Delsarte–Yudin and Cohn–Woo three-point bounds for 40 particles on the sphere S³ with the Yukawa repulsion exp(−1.5r)/r

N = 40 classical particles lie on the unit sphere in ℝ⁴, and r is the chord between two. The energy E sums exp(−1.5r)/r over all 780 pairs, and E₀ is its minimum.

Bounds are rounded outwards (lower ones down, upper ones up). The percentages that pairs and triples leave or close come from the printed bounds, and shares of the slack are rounded so that they add up.

Write exp(−1.5r)/r as f(t), with t = x·y = 1 − r²/2. The zonal polynomials of S³ are P₁ = t, P₂ = (4t² − 1)/3, P₃ = 2t³ − t, P₄ = (16t⁴ − 12t² + 1)/5, P₅ = (16t⁵ − 16t³ + 3t)/3, P₆ = (64t⁶ − 80t⁴ + 24t² − 1)/7, … By the addition theorem, each structure factor S_k = 1 + (1/20) Σ_pairs P_k(t) is a sum of squares. For h = Σ c_k P_k,
E = 800 c₀ − 20 h(1) + Σ_pairs (f − h) + 20 Σ_(k≥1) c_k S_k,
so E₀ ≥ 800 c₀ − 20 h(1) if h ≤ f and c₁, c₂, … ≥ 0.

Where should h touch f? The uniform moments are ⟨t^j⟩ = 0, 1/4, 0, 1/8, 0, 5/64, 0, … If S₁ to S_m vanished, a particle's 39 partners would have Σ t^j = 40⟨t^j⟩ − 1 = −1, 9, −1, 4, −1, 17/8, −1, … up to j = m. Rule m, the Gauss or Radau quadrature for these sums, puts w partners at each root t of a polynomial. As f's derivatives are nonnegative, its Hermite interpolant there is an h ≤ f. Each has c_k ≥ 0, and proves E₀ ≥ 20 Σ w f. The last column is the rule's own 1 + Σ w P_(m+1)(t), which no real configuration can make negative. All entries are calculated from the unrounded t and w.
m | polynomial | t (w) | f(t) | lower bound | S_(m+1)
1 | 39t + 1 | −1/39 (39) | 0.08147 | 63.5 | −12
2 | (t + 1)(19t − 4) | −1 (7.61), 4/19 (31.39) | 0.02489, 0.1208 | 79.6 | −13
3 | 35t² + 3t − 8 | −0.523 (18.8), 0.437 (20.2) | 0.04181, 0.1919 | 93.25 | −5.9
4 | (t + 1)(24t² − 5t − 4) | −1 (2.6), −0.317 (20.8), 0.525 (15.6) | 0.02489, 0.05399, 0.2381 | 98.03 | −5.6
5 | 26t³ + 6t² − 11t − 1 | −0.735 (8.69), −0.088 (18.47), 0.593 (11.84) | 0.03283, 0.07414, 0.2861 | 100.84 | −2.2
6 | (t + 1)(8t³ − 3t) | −1 (1), −0.612 (10.67), 0 (16.67), 0.612 (10.67) | 0.02489, 0.03766, 0.08476, 0.3032 | 101.464 | 0
The rule for m = 7 is the same. Rule 6 has S₈ = 6.7, S₉ = 0, S₁₀ = −0.91, S₁₁ = 0, S₁₂ = 1.9. Imposing S_k ≥ 0 up to k = 22 gives 101.527.

For an explicit h of degree 5, round the nodes to −0.7, −0.7, −0.1, −0.1, 0.6, 0.6 (doubled where h is tangent). Calculated unrounded and shown to 5 decimals, f's divided differences are
order 0: 0.03412, 0.03412, 0.07287, 0.07287, 0.29227, 0.29227
order 1: 0.0378, 0.06458, 0.10682, 0.31343, 0.8555
order 2: 0.04463, 0.0704, 0.29517, 0.77438
order 3: 0.04295, 0.1729, 0.68458
order 4: 0.09996, 0.3936
order 5: 0.22588
h = 0.03412 + 0.0378(t + 0.7) + 0.04463(t + 0.7)² + 0.04295(t + 0.7)²(t + 0.1) + 0.09996(t + 0.7)²(t + 0.1)² + 0.22588(t + 0.7)²(t + 0.1)²(t − 0.6)
= 0.08438 + 0.12446t + 0.10661t² + 0.16223t³ + 0.32584t⁴ + 0.22588t⁵
= 0.15176 + 0.27616 P₁ + 0.26324 P₂ + 0.19405 P₃ + 0.10182 P₄ + 0.04235 P₅.
Here f − h = (t + 0.7)²(t + 0.1)²(t − 0.6)² f⁽⁶⁾(ξ)/720 ≥ 0, h(1) = 1.0294 and E₀ ≥ 100.8.

Could real particles follow rule 6? Call its shells A, B, C, D. The polynomials ℓ_a = Σ ℓ_ak P_k that are 1 on shell a and 0 on the others are −0.2 P₁ − 0.8 P₃, 0.3333 − 0.3865 P₁ + P₂ + 1.7199 P₃, 0.3333 − 0.3333 P₁ − 2 P₂ − 1.3333 P₃, 0.3333 + 0.9199 P₁ + P₂ + 0.4135 P₃. Sums of their products would be uniform averages, so a pair in shell c, at t, would carry 40 Σ ℓ_ak ℓ_bk P_k(t)/n_k − ℓ_a(1)δ_bc − ℓ_b(1)δ_ac triangles with the other sides a and b, where n_k = 1, 4, 9, 16 counts harmonics. The table uses the unrounded t and ℓ, and takes each triangle on one of its sides.
ab on c | Gram determinant | count
AA on A | −4 | 0
AB on A | −2.6 | 0
AC on A | −1 | 0
AD on A | −0.15 | 0
BB on A | −1.5 | 0
BC on A | −0.375 | 0
BD on A | 0 | 10.667
CC on A | 0 | 16.667
CD on A | −0.375 | 0
DD on A | −1.5 | 0
BB on B | −0.584 | 0.069
BC on B | 0.25 | 4.63
BD on B | 0.334 | 4.968
CC on B | 0.625 | 7.407
CD on B | 0.25 | 4.63
DD on B | −0.584 | 0.069
CC on C | 1 | 5.185
CD on C | 0.625 | 4.741
DD on C | 0.25 | 2.963
DD on D | 0.334 | 4.968
The count is positive, although a negative determinant forbids the triangle, for BB on B and DD on B.

For three distinct particles x, y, z let u = x·y, v = x·z, p = y·z − uv and q = (1 − u²)(1 − v²). The zonal polynomials of the azimuths about x become Q₀ = 1, Q₁ = p, Q₂ = (3p² − q)/2, Q₃ = (5p³ − 3pq)/2, Q₄ = (35p⁴ − 30p²q + 3q²)/8, Q₅ = (63p⁵ − 70p³q + 15pq²)/8, … Averaged over triples, M_k[i, j] = 38⟨u^i v^j Q_k⟩ + ⟨u^(i+j) (1 − u²)^k⟩ is positive semidefinite, by the same addition theorem, and the Gram determinant requires q ≥ p². A semidefinite program adds this up to total degree D, and interval arithmetic verifies its bound.
D | moments | nearest shells t (w) with w > 0.06, uncertified | lower bound | seconds
12 | 101 | −1 (1), −0.63 (9.8), −0.15 (6.3), 0.06 (11.4), 0.62 (10.4) | no gain | 2.3
14 | 146 | …, −0.25 (2.2), −0.04 (9.5), 0.11 (6.1), 0.59 (1.1), 0.62 (9.3) | 101.549 | 2.6
16 | 203 | …, −0.14 (7.5), 0.09 (10), 0.32 (0.3), 0.62 (10.1), 0.69 (0.1) | 101.606 | 19

The best of 1000 numerical descents has, numerically, 18 kinds of site, with t from −1 to 0.696. Its verified energy gives 101.606 ≤ E₀ ≤ 101.907. Random positions average 144.63, so the correlation energy (the amount that the upper bound saves) is 42.72. Pairs alone leave 0.89% of the correlation energy. Triples close 0% of that at D = 12, 5.8% at D = 14 and 20.8% at D = 16, leaving 0.70%.

At D = 16 the gain over pairs (uncertified) falls to 62% without M₁, 82% without M₂, 66% without M₃, 80% without M₄ and 93% without M₅. It stays above 95% without any one of q ≥ p² and M₀. These tests don't cover the other constraints. S₁ to S₁₀ are 0, 0.00013, 0, 0.00013, 0, 0.048, 0.64, 5.1, 0.56, 0.085 in the relaxed optimum (where 0 means under 10⁻⁴) and 1.2×10⁻⁶, 0.00068, 0.0026, 0.0036, 0.026, 0.13, 1.1, 4.0, 0.62, 0.53 in the trial. On the trial, the certificate's slack comes from penalized triangles (60%), M₄ (12%), M₃ (8%) and smaller terms (20%). No pair's slack can exceed the gap, so interval bounds on it show that a ground state has every r ≥ 0.33.